Handy–Bessis bounds for the well 2x⁶ + 5x⁴ + 8x² − x

A particle on the whole line has H = ½p² + V, with V = 2x⁶ + 5x⁴ + 8x² − x and ħ = m = 1. Bound the lowest level, E₀.

Bounds, including derived ones, are rounded outwards (lower ones down, upper ones up). Widths come from the printed numbers.

The lowest state has no node, so μₜ = ∫xᵗψ dx are the moments of a positive measure. For a test function h, (H − E)h = R with
  R = −0.5h″ + (2x⁶ + 5x⁴ + 8x² − x − E)h.
At E = E₀, ∫Rψ dx = 0. Taking h = xᵗ gives
  2μₜ₊₆ + 5μₜ₊₄ + 8μₜ₊₂ − μₜ₊₁ − Eμₜ − 0.5t(t − 1)μₜ₋₂ = 0
With μ₀ = 1, in terms of E, μ₁, μ₂, μ₃, μ₄ and μ₅,
  μ₆ = 0.5E + 0.5μ₁ − 4μ₂ − 2.5μ₄
  μ₇ = 0.5Eμ₁ + 0.5μ₂ − 4μ₃ − 2.5μ₅
  μ₈ = 0.5 − 1.25E − 1.25μ₁ + 10μ₂ + 0.5Eμ₂ + 0.5μ₃ + 2.25μ₄
  μ₉ = 1.5μ₁ − 1.25Eμ₁ − 1.25μ₂ + 10μ₃ + 0.5Eμ₃ + 0.5μ₄ + 2.25μ₅

Their Hankel matrix must be positive. For instance,
  μ₄μ₆ − μ₅² = 0.5Eμ₄ + 0.5μ₁μ₄ − 4μ₂μ₄ − 2.5μ₄² − μ₅² ≥ 0
Where that fails, some h has R > 0, which the integral above forbids at E₀. At E = 1.3,
  h = x⁴ − 2x² + 1.4
  h″ = 12x² − 4
  R = 2x¹⁰ + x⁸ + 0.8x⁶ − x⁵ − 10.3x⁴ + 2x³ + 7.8x² − 1.4x + 0.18
R is positive, with minimum 0.12 at x ≈ 0.0886. As h > 0 too, the local energy E + R/h exceeds E, and E₀ > 1.3 (Barta).
At E = 2.6,
  h = x⁶ − 0.3x⁵ − 3x⁴ + 0.6x³ + 3.6x² − 0.4x − 1.49
  h″ = 30x⁴ − 6x³ − 36x² + 3.6x + 7.2
  R = 2x¹² − 0.6x¹¹ − x¹⁰ − 0.3x⁹ + 0.2x⁸ − 1.2x⁷ − 11.28x⁶ + 6.58x⁵ + 13.55x⁴ − 5.36x³ − 2.88x² + 0.73x + 0.274
R is positive, with minimum 0.026 at x ≈ −0.298. Here h changes sign at x ≈ −0.830 and 0.991. Kept only where h < 0, so that hR < 0, the test function is a trial state of energy below E, so E₀ < 2.6.
The table has the best bounds found as more moments are used, each with an exactly checked h. Diagonalization guides the search for E. The interval's width is relative to the first excitation energy, E₁ − E₀ ≈ 4.84.

moments up to | matrix size | E₀ | width | seconds
x⁶ | 4 | ≥ −0.1 | — | 0.01
x⁸ | 5 | ≥ −0.1 | — | 0.02
x¹⁰ | 6 | ≥ 1.5 | — | 0.02
x¹² | 7 | [1.5, 2.50] | 0.21 | 0.02
x¹⁴ | 8 | [2.15, 2.48] | 0.068 | 0.03
x¹⁶ | 9 | [2.158, 2.212] | 0.011 | 0.04
x²⁰ | 11 | [2.20120, 2.2020] | 1.7×10⁻⁴ | 0.08
x²⁴ | 13 | [2.20123, 2.20143] | 4.1×10⁻⁵ | 0.1
x²⁸ | 15 | [2.201343, 2.2013626] | 4.0×10⁻⁶ | 0.2
x³² | 17 | [2.20135887, 2.2013601] | 2.5×10⁻⁷ | 0.2

Any positive factor may multiply both the measure and the test function, which changes the recursion. With moments up to x¹⁴, and factors scaled to the diagonalized state's size:

factor | E₀ | width
exp(−x²) | [2.184, 2.2046] | 0.0043
exp(−2x²) | [2.1996, 2.210] | 0.0021
exp(−6x²) | [−1.2, 2.34] | 0.73
exp(−1.6x⁴) | ≤ 2.44 | —
exp(−4x⁴) | ≤ 2.29 | —
exp(−10x⁴) | ≤ 2.55 | —

With the factor exp(−2x²),
  R = −0.5h″ + 4xh′ + (2x⁶ + 5x⁴ − x + 2 − E)h
  2μₜ₊₆ + 5μₜ₊₄ − μₜ₊₁ + [2(2t + 1) − E]μₜ − 0.5t(t − 1)μₜ₋₂ = 0
At E = 2.18,
  h = x⁶ − 0.3x⁵ − 2.6x⁴ − 0.6x³ − 1.6x² + 1.85x + 8.6
  h′ = 6x⁵ − 1.5x⁴ − 10.4x³ − 1.8x² − 3.2x + 1.85
  h″ = 30x⁴ − 6x³ − 31.2x² − 3.6x − 3.2
  R = 2x¹² − 0.6x¹¹ − 0.2x¹⁰ − 2.7x⁹ − 16.2x⁸ − 0.3x⁷ + 33.32x⁶ + 5.904x⁵ − 12.532x⁴ − 2.492x³ + 1.238x² + 0.267x + 0.052
R is positive, with minimum 0.031 at x ≈ 0.480. Also h > 0, so E₀ > 2.18.
At E = 2.24,
  h = x⁴ + 0.3x³ + 0.8x² − 0.74x − 3.44
  h′ = 4x³ + 0.9x² + 1.6x − 0.74
  h″ = 12x² + 1.8x + 1.6
  R = 2x¹⁰ + 0.6x⁹ + 6.6x⁸ + 0.02x⁷ − 2.88x⁶ − 4.7x⁵ − 1.74x⁴ + 2.728x³ + 0.948x² − 0.2424x + 0.0256
R is positive, with minimum 0.013 at x ≈ 0.0939. Here h changes sign at x ≈ −1.18 and 1.26, so E₀ < 2.24.

moments up to | E₀ with this factor | width | seconds
x⁶ | ≥ 1.72 | — | 0.02
x⁸ | [1.98, 2.55] | 0.12 | 0.03
x¹⁰ | [2.04, 2.230] | 0.039 | 0.03
x¹² | [2.188, 2.224] | 0.0074 | 0.04
x¹⁴ | [2.1996, 2.210] | 0.0021 | 0.04
x¹⁶ | [2.1996, 2.20182] | 4.6×10⁻⁴ | 0.05
x²⁰ | [2.201340, 2.20148] | 2.9×10⁻⁵ | 0.06
x²⁴ | [2.201351, 2.2013605] | 2.0×10⁻⁶ | 0.08
x²⁸ | [2.20135901, 2.20135954] | 1.1×10⁻⁷ | 0.2

E₀ is concave in the coefficient of x⁴ in V, with slope ⟨x⁴⟩. The same method gives E₀ ≥ 2.1357118 at 3 and E₀ ≥ 2.2613303 at 7. The chords to E₀ ≤ 2.20135954 at 5 put ⟨x⁴⟩ in [0.0299, 0.0329], and diagonalization gives 0.0313.

Perturbation theory about the oscillator 8x², whose lowest state is exp(−2x²), multiplies that state by 1 + h₁ + h₂ + …, with
  h₁ = (192x − 225x² − 300x⁴ − 64x⁶)/768
  h₂ = (−766080x + 1929915x² − 1309440x³ + 2250450x⁴ − 1225728x⁵ + 2490480x⁶ − 245760x⁷ + 1527840x⁸ + 420864x¹⁰ + 40960x¹²)/11796480
Its partial sums, of the terms as rounded, compare with the best bounds on E₀ as follows.

order | energy term | sum | (sum − nearer bound)/(E₁ − E₀)
0 and 1 | 587/256 ≈ 2.2930 | 2.2930 | 0.019
2 | ≈ −0.1636 | 2.1294 | −0.015
3 | ≈ 0.1771 | 2.3065 | 0.022
4 | ≈ −0.3370 | 1.9695 | −0.048
5 | ≈ 0.9434 | 2.9129 | 0.15
6 | ≈ −3.6202 | −0.7073 | −0.60

Let E* be the lowest level for V = 2x⁶ + 5x⁴ + 4x² − x. With test functions exp(−2x²) h,
  R = −0.5h″ + 4xh′ + (2x⁶ + 5x⁴ − 4x² − x + 2 − E)h
  2μₜ₊₆ + 5μₜ₊₄ − 4μₜ₊₂ − μₜ₊₁ + [2(2t + 1) − E]μₜ − 0.5t(t − 1)μₜ₋₂ = 0
  μ₆ = −1 + 0.5E + 0.5μ₁ + 2μ₂ − 2.5μ₄
  μ₇ = −3μ₁ + 0.5Eμ₁ + 0.5μ₂ + 2μ₃ − 2.5μ₅
  μ₈ = 3 − 1.25E − 1.25μ₁ − 10μ₂ + 0.5Eμ₂ + 0.5μ₃ + 8.25μ₄
At E = 1.5,
  h = x² + 0.8x + 3
  h′ = 2x + 0.8
  h″ = 2
  R = 2x⁸ + 1.6x⁷ + 11x⁶ + 4x⁵ + 11x⁴ − 4.2x³ − 4.3x² + 0.6x + 0.5
R is positive, with minimum 0.11 at x ≈ −0.358. Also h > 0, so E* > 1.5.
At E = 1.82,
  h = x⁴ − 0.45x² − 0.54x − 2
  h′ = 4x³ − 0.9x − 0.54
  h″ = 12x² − 0.9
  R = 2x¹⁰ + 4.1x⁸ − 1.08x⁷ − 10.25x⁶ − 3.7x⁵ + 7.98x⁴ + 2.61x³ − 1.141x² − 0.2572x + 0.09
R is positive, with minimum 0.020 at x ≈ 0.245. Here h changes sign at x ≈ −1.19 and 1.38, so E* < 1.82.
Moments up to x²⁸ put E* in [1.74490381, 1.7449058], and E* − E₀ in [−0.45645573, −0.45645321].